Bounds from the relative motion of a pair: 5 electrons (3 up, 2 down) in a 2D trap at coupling 4

In the 2D continuum and in oscillator units, 5 electrons (3 up, 2 down) have H = Σ (pᵢ² + rᵢ²)/2 + Σ 4/rᵢⱼ, with ten pairs. Bound the lowest energy E.

Final and intermediate bounds are rounded outwards (lower ones down, upper ones up), with their coefficients rounded in the safe direction. Gaps come from the printed bounds.

1. Hall and Post's identity. Σ pᵢ² = ((Σ pᵢ)² + Σ (pᵢ − pⱼ)²)/5, and the same holds for positions. So H is the centre of mass, at 1, plus 2/5 of a sum over pairs of h = −∇² + r²/4 + 10/r. Total spin at least 1/2 makes at least 3·5·3/8 + 3/8 = 6 of the 10 pairs triplets on average, and those are odd in r. Odd levels lie higher, so that least number is the worst case.

2. The pair. If φu > 0 and Q = r(h − ε)(φu)/φ ≥ 0, then h ≥ ε at that angular momentum, by Barta's inequality. The polynomial u is the series solution of Q = 0, cut off and rounded down.
Even pairs are lowest at ℓ = 0.
ε = 5.8, φ = exp(−0.075r²): Q = −ru″ − (1 − 0.3r²)u′ + (10 − 5.5r + 0.2275r³)u.
Then u = 1 + 10r gives Q ≥ 94.5r − 52r² + 0.227r³ + 2.27r⁴ ≥ r(r − 2.731)²(12.625 + 2.27r), term by term.
ε = 6.09, φ = exp(−0.16r²): Q = −ru″ − (1 − 0.64r²)u′ + (10 − 5.45r + 0.1476r³)u.
Then u = 1 + 10r + 23.6r² gives Q ≥ 0.15r + 187.9r² − 98.27r³ + 1.476r⁴ + 3.483r⁵ ≥ r²(r − 2.93)²(21.88 + 3.483r), term by term.
ε = 6.22, φ = exp(−0.2r²): Q = −ru″ − (1 − 0.8r²)u′ + (10 − 5.42r + 0.09r³)u.
Then u = 1 + 10r + 23r² + 20r³ gives Q ≥ 2.58r + 3.8r² + 112r³ − 59.5r⁴ + 2.07r⁵ + 1.8r⁶ ≥ r³(r − 2.96)²(12.72 + 1.8r), term by term.
Odd pairs are lowest at ℓ = 1.
ε = 6.1, φ = r·exp(−0.12r²): Q = −ru″ − (3 − 0.48r²)u′ + (10 − 5.14r + 0.1924r³)u.
Then u = 1 + 3.3r gives Q ≥ 0.1 + 27.8r − 15.4r² + 0.192r³ + 0.634r⁴ ≥ r(r − 2.747)²(3.6751 + 0.634r), term by term.
ε = 6.36, φ = r·exp(−0.2r²): Q = −ru″ − (3 − 0.8r²)u′ + (10 − 4.76r + 0.09r³)u.
Then u = 1 + 3.3r + 3.5r² gives Q ≥ 0.1 + 0.24r + 21.9r² − 11.0r³ + 0.297r⁴ + 0.315r⁵ ≥ r²(r − 3.112)²(2.2575 + 0.315r), term by term.
ε = 6.48, φ = r·exp(−0.23r²): Q = −ru″ − (3 − 0.92r²)u′ + (10 − 4.64r + 0.0384r³)u.
Then u = 1 + 3.33r + 3.58r² + 1.56r³ gives Q ≥ 0.01 + 0.02r + 0.0124r² + 5.614r³ − 2.805r⁴ + 0.1374r⁵ + 0.05990r⁶ ≥ r³(r − 3.26)²(0.5279 + 0.05990r), term by term.
The first polynomials give E ≥ 1 + 1.6·5.8 + 2.4·6.1 = 24.92, and the last E ≥ 1 + 1.6·6.22 + 2.4·6.48 ≥ 26.50.

3. A trial state. Fill the unit oscillator's orbitals, labelled by right and left circular quanta: (0,0) (1,0) (0,1) for spin up; (0,0) (1,0) for spin down. The pair distribution follows from the form factors ⟨a|e^(ik·r)|b⟩, quoted without e^(−x/2), where x = k²/2. Each mode contributes the Laguerre polynomial Lₙ(y) on the diagonal, and the squared modulus (m!/n!)y^(n−m)[Lₘ^(n−m)(y)]² between m < n quanta, with y = x/2. The squared form factors between different orbitals are x/2 for (0,0)(1,0), (0,0)(0,1); x²/4 for (1,0)(0,1).
The diagonal form factors sum to 5 − 3x/2, whose square is 25 − 15x + 9x²/4.
Exchange removes the sum of all squared moduli, 3 + x² (spin up) and 2 + x²/4 (spin down).
Halving the rest, Σ⟨e^(ik·rᵢⱼ)⟩ = (10 − 15x/2 + x²/2)e^(−x). By Fourier transformation, xʲe^(−x) adds to ⟨rˢ⟩ the Gaussian's value times (−s/2)(1 − s/2)…(j − 1 − s/2).
In Σ⟨1/rᵢⱼ⟩ the powers of x count as 1, 1/2, 3/4 times √(π/2), which gives (10 − 15/4 + 3/8)·√(π/2) ≤ 8.3033.
No particle can lose a quantum, so the centre of mass is in its ground state, and the relative motion has the oscillator energy 3 + 4 = 7, half of it kinetic.

4. The upper bound. Stretching only the relative coordinates by t gives ⟨H⟩ ≤ 1 + 7/(2t²) + 7t²/2 + 33.214/t. At t = 1.75, E ≤ 31.85.

Result: 26.50 ≤ E ≤ 31.85. Relative to the trial energy's rise above the free level, 31.85 − 8 = 23.85, the gaps are 29.1% (first polynomial) and 22.4% (last polynomial). The pair's numerical solution, which guided each ε, would raise 26.50 to 26.88 (uncertified).

Second case. 5 electrons (3 up, 2 down) have H = Σ (pᵢ² + rᵢ²)/2 + Σ 6/rᵢⱼ, with ten pairs.

1. Hall and Post's identity. Σ pᵢ² = ((Σ pᵢ)² + Σ (pᵢ − pⱼ)²)/5, and the same holds for positions. So H is the centre of mass, at 1, plus 2/5 of a sum over pairs of h = −∇² + r²/4 + 15/r. Total spin at least 1/2 makes at least 3·5·3/8 + 3/8 = 6 of the 10 pairs triplets on average, and those are odd in r.

2. The pair.
Even pairs are lowest at ℓ = 0.
ε = 7.5, φ = exp(−0.075r²): Q = −ru″ − (1 − 0.3r²)u′ + (15 − 7.2r + 0.2275r³)u.
Then u = 1 + 15r gives Q ≥ 217.8r − 103.5r² + 0.2275r³ + 3.412r⁴ ≥ r(r − 3.16)²(21.79 + 3.412r), term by term.
ε = 7.7, φ = exp(−0.13r²): Q = −ru″ − (1 − 0.52r²)u′ + (15 − 7.18r + 0.1824r³)u.
Then u = 1 + 15r + 54.4r² gives Q ≥ 0.22r + 716.1r² − 333.9r³ + 2.736r⁴ + 9.922r⁵ ≥ r²(r − 3.259)²(67.407 + 9.922r), term by term.
ε = 7.97, φ = exp(−0.2r²): Q = −ru″ − (1 − 0.8r²)u′ + (15 − 7.17r + 0.09r³)u.
Then u = 1 + 15r + 54.4r² + 80.0r³ + 56.0r⁴ gives Q ≥ 0.23r + 0.45r² + 1.082r³ + 459.7r⁴ − 217.5r⁵ + 7.2r⁶ + 5.04r⁷ ≥ r⁴(r − 3.35)²(40.96 + 5.04r), term by term.
Odd pairs are lowest at ℓ = 1.
ε = 7.8, φ = r·exp(−0.13r²): Q = −ru″ − (3 − 0.52r²)u′ + (15 − 6.76r + 0.1824r³)u.
Then u = 1 + 5r gives Q ≥ 68.24r − 31.2r² + 0.1824r³ + 0.912r⁴ ≥ r(r − 3.311)²(6.2216 + 0.912r), term by term.
ε = 8.04, φ = r·exp(−0.19r²): Q = −ru″ − (3 − 0.76r²)u′ + (15 − 6.52r + 0.1056r³)u.
Then u = 1 + 5r + 8.5r² + 6.5r³ gives Q ≥ 0.48r + 1.2r² + 55.1r³ − 27.1r⁴ + 0.897r⁵ + 0.686r⁶ ≥ r³(r − 3.22)²(5.314 + 0.686r), term by term.
ε = 8.15, φ = r·exp(−0.22r²): Q = −ru″ − (3 − 0.88r²)u′ + (15 − 6.39r + 0.0564r³)u.
Then u = 1 + 5r + 8.57r² + 6.73r³ + 2.55r⁴ gives Q ≥ 0.05r + 0.05r² + 0.1273r³ + 13.29r⁴ − 6.836r⁵ + 0.3795r⁶ + 0.1438r⁷ ≥ r⁴(r − 3.198)²(1.2992 + 0.1438r), term by term.
The first polynomials give E ≥ 1 + 1.6·7.5 + 2.4·7.8 = 31.72, and the last E ≥ 1 + 1.6·7.97 + 2.4·8.15 ≥ 33.31.

3. A trial state. As in the last case.

4. The upper bound. Stretching only the relative coordinates by t gives ⟨H⟩ ≤ 1 + 7/(2t²) + 7t²/2 + 49.820/t. At t = 1.97, E ≤ 40.78.

Result: 33.31 ≤ E ≤ 40.78. Relative to the trial energy's rise above the free level, 40.78 − 8 = 32.78, the gaps are 27.6% (first polynomial) and 22.8% (last polynomial). The pair's numerical solution would raise 33.31 to 33.67 (uncertified).

Third case. 5 electrons (3 up, 2 down) have H = Σ (pᵢ² + rᵢ²)/2 + Σ 10/rᵢⱼ, with ten pairs.

1. Hall and Post's identity. Σ pᵢ² = ((Σ pᵢ)² + Σ (pᵢ − pⱼ)²)/5, and the same holds for positions. So H is the centre of mass, at 1, plus 2/5 of a sum over pairs of h = −∇² + r²/4 + 25/r. Total spin at least 1/2 makes at least 3·5·3/8 + 3/8 = 6 of the 10 pairs triplets on average, and those are odd in r.

2. The pair.
Even pairs are lowest at ℓ = 0.
ε = 10.2, φ = exp(−0.05r²): Q = −ru″ − (1 − 0.2r²)u′ + (25 − 10r + 0.24r³)u.
Then u = 1 + 25r gives Q ≥ 615r − 245r² + 0.24r³ + 6r⁴ ≥ r(r − 3.7)²(44.6 + 6r), term by term.
ε = 10.6, φ = exp(−0.125r²): Q = −ru″ − (1 − 0.5r²)u′ + (25 − 10.1r + 0.1875r³)u.
Then u = 1 + 25r + 150r² + 390r³ gives Q ≥ 14.9r + 8380r³ − 3350r⁴ + 28.1r⁵ + 73.1r⁶ ≥ r³(r − 3.79)²(582.1 + 73.1r), term by term.
ε = 10.93, φ = exp(−0.205r²): Q = −ru″ − (1 − 0.82r²)u′ + (25 − 10.11r + 0.0819r³)u.
Then u = 1 + 25r + 153r² + 399r³ + 542r⁴ + 419r⁵ + 188r⁶ gives Q ≥ 2.89r + 1.75r² + 7.171r³ + 24.69r⁴ + 17.67r⁵ + 2214r⁶ − 931.4r⁷ + 34.31r⁸ + 15.39r⁹ ≥ r⁶(r − 3.810)²(151.58 + 15.39r), term by term.
Odd pairs are lowest at ℓ = 1.
ε = 10.5, φ = r·exp(−0.07r²): Q = −ru″ − (3 − 0.28r²)u′ + (25 − 9.94r + 0.2304r³)u.
Then u = 1 + 8.3r gives Q ≥ 0.1 + 197r − 80.2r² + 0.230r³ + 1.91r⁴ ≥ r(r − 3.702)²(14.371 + 1.91r), term by term.
ε = 10.7, φ = r·exp(−0.12r²): Q = −ru″ − (3 − 0.48r²)u′ + (25 − 9.74r + 0.1924r³)u.
Then u = 1 + 8.33r + 24.8r² gives Q ≥ 0.01 + 0.11r + 542.8r² − 217.6r³ + 1.602r⁴ + 4.771r⁵ ≥ r²(r − 3.79)²(37.76 + 4.771r), term by term.
ε = 10.93, φ = r·exp(−0.18r²): Q = −ru″ − (3 − 0.72r²)u′ + (25 − 9.49r + 0.1204r³)u.
Then u = 1 + 8.33r + 24.8r² + 36.4r³ + 29.6r⁴ gives Q ≥ 0.01 + 0.36r + 0.9459r² + 0.0804r³ + 474.1r⁴ − 192.7r⁵ + 4.382r⁶ + 3.563r⁷ ≥ r⁴(r − 3.856)²(31.859 + 3.563r), term by term.
The first polynomials give E ≥ 1 + 1.6·10.2 + 2.4·10.5 = 42.52, and the last E ≥ 1 + 1.6·10.93 + 2.4·10.93 = 44.72.

3. A trial state. As in the last case.

4. The upper bound. Stretching only the relative coordinates by t gives ⟨H⟩ ≤ 1 + 7/(2t²) + 7t²/2 + 83.033/t. At t = 2.3, E ≤ 56.28.

Result: 44.72 ≤ E ≤ 56.28. Relative to the trial energy's rise above the free level, 56.28 − 8 = 48.28, the gaps are 28.5% (first polynomial) and 23.9% (last polynomial). The pair's numerical solution would raise 44.72 to 45.35 (uncertified).